Moment hierarchy for the mixed-field Ising antiferromagnet on the pendant-spin maple-leaf lattice, J = (1, 1, 1, 1), g = 1.5, h = 1.2

Spins 1/2 with Pauli matrices X, Y, Z sit on the infinite maple-leaf lattice with one extra site hanging from every site. Its 2D cell has twelve sites (A1 to A6, B1 to B6), and A6(0,−1) is A6 shifted by (0,−1) cells. Each cell's 21 bonds form four symmetry classes:
class 1, J₁ = 1: A1–A2, A1–A5, A2–A5, A3–A4, A3–A6, A4–A6 (making triangles)
class 2, J₂ = 1: A1–A6(0,−1), A2–A3, A4–A5(−1,0) (making dimers)
class 3, J₃ = 1: A1–A3(0,−1), A1–A4(1,0), A2–A4, A2–A6(0,−1), A3–A5, A5–A6(1,0) (making hexagons)
class 4, J₄ = 1: A1–B1, A2–B4, A3–B5, A4–B3, A5–B6, A6–B2 (to the pendant sites, making dimers)
H = Σ J ZᵢZⱼ − h Σ Xᵢ − g Σ Zᵢ counts each bond once, with g = 1.5 and h = 1.2. Bound the ground-state energy per site, e.

Bounds and proved ranges are rounded outwards (lower ends down, upper ends up), and a tiny safety margin can shift even round values. Gaps and percentages come from the printed numbers.

Let z₁, z₂, z₃, z₄ be the means of ⟨ZZ⟩ over each class, x(A), x(B) those of ⟨X⟩ over each letter's sites and m(A), m(B) those of ⟨Z⟩ over each letter's sites. Then e = 0.5 z₁ + 0.25 z₂ + 0.5 z₃ + 0.5 z₄ − 0.6 x(A) − 0.6 x(B) − 0.75 m(A) − 0.75 m(B). Squares give a first bound. Products are symmetrized, so that anticommuting strings cancel, and a string outside H is bounded by ±1.
Call A1 site 0 and A2, A5, A6(0,−1), A3(0,−1), A4(1,0), B1 sites 1 to 6, with T₁ = Z₀Z₁+Z₀Z₂, T₂ = Z₀Z₃, T₃ = Z₀Z₄+Z₀Z₅, T₄ = Z₀Z₆, T₅ = X₀ and T₆ = Z₀. For V = −1.6 − 0.29 T₁ − 0.42 T₂ − 0.37 T₃ + T₅ + 0.31 T₆,
  0 ≤ V² = 2.56 + 0.928 T₁ + 1.344 T₂ + 1.184 T₃ − 3.2 T₅ − 0.992 T₆ + 0.0841 T₁² + 0.2436 T₁T₂ + 0.2146 T₁T₃ − 0.58 T₁T₅ − 0.1798 T₁T₆ + 0.1764 T₂² + 0.3108 T₂T₃ − 0.84 T₂T₅ − 0.2604 T₂T₆ + 0.1369 T₃² − 0.74 T₃T₅ − 0.2294 T₃T₆ + T₅² + 0.62 T₅T₆ + 0.0961 T₆².
On average T₁ = 2z₁, T₂ = z₂, T₃ = 2z₃, T₅ = x(A), T₆ = m(A), T₁² = 2 + 2z₁, T₁T₂ ≤ 1 + z₃, T₁T₃ ≤ 3 + z₂, T₁T₅ = 0, T₁T₆ = 2m(A), T₂² = 1, T₂T₃ ≤ 1 + z₁, T₂T₅ = 0, T₂T₆ = m(A), T₃² ≤ 4, T₃T₅ = 0, T₃T₆ = 2m(A), T₅² = 1, T₅T₆ = 0 and T₆² = 1, so 2.335 z₁ + 1.5586 z₂ + 2.6116 z₃ − 3.2 x(A) − 2.0708 m(A) ≥ −5.7465.
Call B1 site 0 and A1 site 1, with T₁ = Z₀Z₁, T₂ = X₀ and T₃ = Z₀. For V = −1.4 − 0.67 T₁ + 0.8 T₂ + T₃,
  0 ≤ V² = 1.96 + 1.876 T₁ − 2.24 T₂ − 2.8 T₃ + 0.4489 T₁² − 1.072 T₁T₂ − 1.34 T₁T₃ + 0.64 T₂² + 1.6 T₂T₃ + T₃².
On average T₁ = z₄, T₂ = x(B), T₃ = m(B), T₁² = 1, T₁T₂ = 0, T₁T₃ = m(A), T₂² = 1, T₂T₃ = 0 and T₃² = 1, so 1.876 z₄ − 2.24 x(B) − 1.34 m(A) − 2.8 m(B) ≥ −4.0489.
Multiplying by 0.1875 and 15/56 and adding gives e ≥ −2.162 + R, with the remainder R = 0.06219 z₁ − 0.04224 z₂ + 0.01033 z₃ − 0.0025 z₄ − 0.0028 m(A) (rounded away from zero). Since z₁ ≥ −1, z₂ ≤ 1, z₃ ≥ −1, z₄ ≤ 1 and m(A) ≤ 1, R ≥ −0.12006. So e ≥ −2.2821.

Any state bounds e from above. These repeat a unit along the given cell vectors, perhaps with commuting or disjoint gates on top, so that interval arithmetic can evaluate them on the infinite lattice.
optimized unit | repeated by | e ≤
24 unentangled spins | (1,2) (1,0) | −1.7713
24 spins with 42 commuting gates exp(−iθSᶻSᶻ), one a bond, in local axes | (1,2) (1,0) | −1.7944
one 16-site, one 4-site and four 1-site clusters | (1,2) (1,0) | −1.7843
one 16-site, one 4-site and four 1-site clusters joined by four 4-site gates | (1,2) (1,0) | −1.7948

The matrix ⟨P†Q⟩ over any list of operators is positive semidefinite in every state. A ground state averaged over symmetries keeps its energy, so entries can be equated under translations and 6 point operations, and many vanish or coincide by spin symmetries and time reversal. Optimizing over the remaining entries, or moments, is a semidefinite program, whose dual certificate is verified in interval arithmetic. Lists are centred on A1 and B1, with 1 included, and reach is the sum of an operator's sites' distances from the centre, in bonds. For example, with A1, A2, A6(0,−1), A3(0,−1) as sites 0 to 3, the matrix's real part includes
P \ Q | Z₀ | Z₁ | Z₂ | Z₃ | iY₀
Z₀ | 1 | z₁ | z₂ | z₃ | x(A)
Z₁ | z₁ | 1 | z₃ | ⟨Z₁Z₃⟩ | 0
Z₂ | z₂ | z₃ | 1 | z₁ | 0
Z₃ | z₃ | ⟨Z₁Z₃⟩ | z₁ | 1 | 0
iY₀ | x(A) | 0 | 0 | 0 | 1

rung | operators added (how many at each centre) | moments | e ≥ | relative gap to −1.7948 | seconds
1 | X, Y, Z to reach 1 (21+6); H's own bond strings to reach 1 (6+1) | 111 | −1.8993 | 5.8% | <0.1
2 | H's own bond strings to reach 2 (10+1) | 146 | −1.8962 | 5.6% | <0.1
3 | other Pauli strings on bonds to reach 2 (80+8) | 985 | −1.8531 | 3.2% | 0.7
4 | X, Y, Z to reach 3 (135+63) | 3988 | −1.8373 | 2.4% | 22

Starting from rung 3's −1.8531, each group of operators is either dropped or extended by one shell, and the extensions' gains were used to choose rung 4:
operators | e ≥ if dropped | next reach (how many) | moments | e ≥ if extended
X, Y, Z | −1.8605 | 2 (63+21) | 2133 | −1.8401
H's own bond strings | −1.8693 | 3 (27+6) | 1489 | −1.8504
other Pauli strings on bonds | −1.8962 | not run | – | –
Dropping other Pauli strings on bonds costs most, 0.0431 or 74% of that rung's gap. Of the extensions that were run, that of X, Y, Z gains most, 0.013 or 22% of that rung's gap.

Rung 4 raises the −2.2821 worked out above to −1.8373, with a separate certificate that isn't printed. So −1.8373 ≤ e ≤ −1.7948, which is 0.0235 to 0.0660 below the unentangled state's −1.7713. Diagonalizing 12 sites with periods (1,0) (0,1) gives an uncertified −1.7212, which the upper bound rules out for the infinite lattice. Minimizing and maximizing a mean under rung 3 and e ≤ −1.7948 bounds it too.
symmetry-averaged mean | rung 4, uncertified | best trial state | proved range
z₁ | −0.285 | −0.254 | −0.334 to −0.002
z₂ | −0.024 | 0.034 | −0.449 to 0.353
z₃ | −0.519 | −0.560 | not run
z₄ | −0.140 | −0.143 | not run
x(A) | 0.625 | 0.590 | not run
x(B) | 0.702 | 0.693 | not run
m(A) | 0.106 | 0.083 | not run
m(B) | 0.645 | 0.657 | 0.322 to 0.889
ZZ on A1–B4 (2 steps) | 0.139 | not run | −0.195 to 0.488
ZZ on A1–B6 (2 steps) | 0.145 | not run | −0.197 to 0.477
ZZ on A1–A6(1,−1) (3 steps) | −0.415 | not run | not run
ZZ on A1–B5 (3 steps) | −0.039 | not run | not run
ZZ on A1–B2(1,−1) (4 steps) | 0.179 | not run | not run

At other values of g, rung 3 and a state with commuting gates, its repeating unit and angles chosen afresh for each row, give these bounds, beside some of the rung's uncertified means:
g | e ≥ | e ≤ | relative gap | m(A) | m(B) | ZZ on A1–B4
0 | −1.5710 | −1.5161 | 3.6% | 0.00 | 0.00 | 0.20
0.5 | −1.6011 | −1.5454 | 3.6% | 0.03 | 0.22 | 0.19
1 | −1.6950 | −1.6378 | 3.5% | 0.06 | 0.45 | 0.16
2 | −2.0644 | −2.0029 | 3.1% | 0.16 | 0.78 | 0.17
2.5 | −2.3143 | −2.2488 | 2.9% | 0.21 | 0.85 | 0.20
3.5 | −2.8911 | −2.8239 | 2.4% | 0.31 | 0.93 | 0.29